A static Holstein distortion of the t–J model on the sawtooth chain at n = 3/4

Spin-½ electrons move on an infinite one-dimensional lattice with sites A, B, C and D in each cell, and the operators c are projected so that no site is doubly occupied. Each cell's bonds, with the far end's cell offset in brackets, are of two types:
  α (base): A–C, C–A(1), with t = 1, J = 0.2
  β (teeth): A–B, B–C, C–D, D–A(1), with t = 0.7, J = 0.1
Coordination numbers are 4 for A and C, and 2 for B and D.

  H = Σ_bonds [−t T_ij + J(S_i·S_j − (1/4) n_i n_j)],

with T_ij = Σ_σ (c†_iσ c_jσ + h.c.), n_i = n_i↑ + n_i↓ and S_i the spin at i. There are n = 3/4 electrons per site, or 3 per cell, and e is the ground-state energy per site. A static distortion adds u n_i to H on A, and subtracts it on C, at an elastic cost Ku² per site, with |u| ≤ 4. For which K does the minimum of Φ = e(u) + Ku² provably lie at u ≠ 0, and where?

Bounds on e, Φ and |u| are rounded outwards (lower ones down, upper ones up), and the limits on K down. Gaps come from the printed numbers.

Lower bounds come from Anderson's argument. In a symmetry-averaged state equivalent terms have equal means, so one cell of H − μ Σ n_i has the same mean as any cluster operator h with the same total coefficient for each type of term. That mean is at least the lowest level of h over all particle numbers. The equivalent sites are A ~ C and B ~ D. At u ≠ 0 only the symmetries that keep the distortion count, so some types split. The coefficients are optimized on the sites A0 B0 C0 D0 A1, and then on A0 B0 C0 D0 A1 B1 C1 D1 A2, there with T_ij and S_i·S_j allowed on further pairs, in 2 s a point. Sites are named by position, so B1 is site B of cell 1. Upper bounds are from matrix-product states of bond dimension up to 56. The gap between the two is given relative to the energy 0.5237 that the undistorted trial state gains over uncorrelated sites, filled at random. At u = 0 these have energy −0.0281.

At u = 0, with sites numbered from 1 as listed, the coefficients on five sites, at μ = 0.92, round to
  h = −2(T_13 + T_35)/2 − 0.85(T_12 + T_45)/2 − 1.95(T_23 + T_34)/2 + 0.4(S_1·S_3 + S_3·S_5)/2 − 0.5(S_1·S_2 + S_4·S_5)/2 + 0.9(S_2·S_3 + S_3·S_4)/2 − 0.1(n_1 n_3 + n_3 n_5)/2 − 0.52(n_1 n_2 + n_4 n_5)/2 + 0.42(n_2 n_3 + n_3 n_4)/2 − 0.41(n_1 + n_5)/2 − 1.43 n_3 − 1.84(n_2 + n_4)/2.
With 0, 1, 2, … electrons the lowest levels are about 0.00, −3.21, −4.70, −5.109, −5.115, −4.51. The proved minimum gives e ≥ [−5.1153 + 0.92 × 3]/4 ≥ −0.5889. A separate certificate, not shown, has less rounded coefficients, and its own minimum over all particle numbers gives −0.5882.

At u = 2, the coefficients on five sites, at μ = 2.1, round to
  h = −2(T_13 + T_35)/2 − 1.4(T_12 + T_45)/2 − 1.4(T_23 + T_34)/2 + 0.4(S_1·S_3 + S_3·S_5)/2 + 0.2(S_1·S_2 + S_4·S_5)/2 + 0.2(S_2·S_3 + S_3·S_4)/2 − 0.1(n_1 n_3 + n_3 n_5)/2 − 0.05(n_1 n_2 + n_4 n_5)/2 − 0.05(n_2 n_3 + n_3 n_4)/2 − 0.1(n_1 + n_5)/2 − 4.1 n_3 − 4.2(n_2 + n_4)/2.
The levels are about 0.00, −5.01, −7.54, −9.416, −9.418, −8.84. The proved minimum gives e ≥ [−9.4184 + 2.1 × 3]/4 = −0.7796. A separate certificate with less rounded coefficients gives −0.7792.

The table's other lower bounds, including all those on 9 sites, come from separate certificates that are not shown. Unless stated otherwise, what follows uses the better lower bound in each row.
u | lower bound, 5 sites | lower bound, 9 sites | upper bound | gap
0 | −0.5882 | −0.5648 | −0.5518 | 2.5%
0.25 | −0.6306 | −0.5690 | – | –
0.5 | −0.6350 | −0.5793 | −0.5707 | 1.6%
1 | −0.6615 | −0.6194 | −0.6148 | 0.88%
1.5 | −0.7106 | −0.6812 | −0.6788 | 0.46%
2 | −0.7792 | −0.7595 | −0.7582 | 0.25%
2.5 | −0.8629 | −0.8496 | −0.8489 | 0.13%
3 | −0.9573 | −0.9482 | −0.9478 | 0.076%
4 | −1.1663 | −1.1616 | – | –

The lattice distorts if some trial state has Φ below the lower bound at u = 0:
  u = 0.5: (−0.5648 + 0.5707)/0.5² proves it for K < 0.023
  u = 1: (−0.5648 + 0.6148)/1² proves it for K < 0.050
  u = 1.5: (−0.5648 + 0.6788)/1.5² proves it for K < 0.050
  u = 2: (−0.5648 + 0.7582)/2² proves it for K < 0.048
  u = 2.5: (−0.5648 + 0.8489)/2.5² proves it for K < 0.045
  u = 3: (−0.5648 + 0.9478)/3² proves it for K < 0.042
So u ≠ 0 for every K < 0.050. The bound from five sites would reach K < 0.042. If the trial energy at u = 0 were exact, the limit would be 0.075.

A symmetry reverses u, and e is concave in u since H is linear in it. So between grid points e lies above the chords of the lower bounds. At K = 0.041 the best trial state has Φ ≤ −0.7582 + 0.041 × 2² ≤ −0.5942.
range of u | slope of the chord | Φ is at least | verdict
0 to 0.25 | −0.0168 | −0.5666 | excluded
0.25 to 0.5 | −0.0412 | −0.5691 | excluded
0.5 to 1 | −0.0802 | −0.5785 | excluded
1 to 1.5 | −0.1236 | −0.5890 | excluded
1.5 to 2 | −0.1566 | −0.5959 | possible
2 to 2.5 | −0.1802 | −0.5972 | possible
2.5 to 3 | −0.1972 | −0.5934 | excluded
3 to 4 | −0.2134 | −0.5792 | excluded
Solving for the crossings, and rounding outwards, leaves 1.71 ≤ |u| ≤ 2.47.

At K = 0.028, u = 3 gives Φ ≤ −0.6958, which leaves 2.98 ≤ |u| ≤ 4. At K = 0.08, u = 0 gives Φ ≤ −0.5518, which leaves |u| ≤ 0.81. At K = 0.3, u = 0 gives Φ ≤ −0.5518, which leaves |u| ≤ 0.24.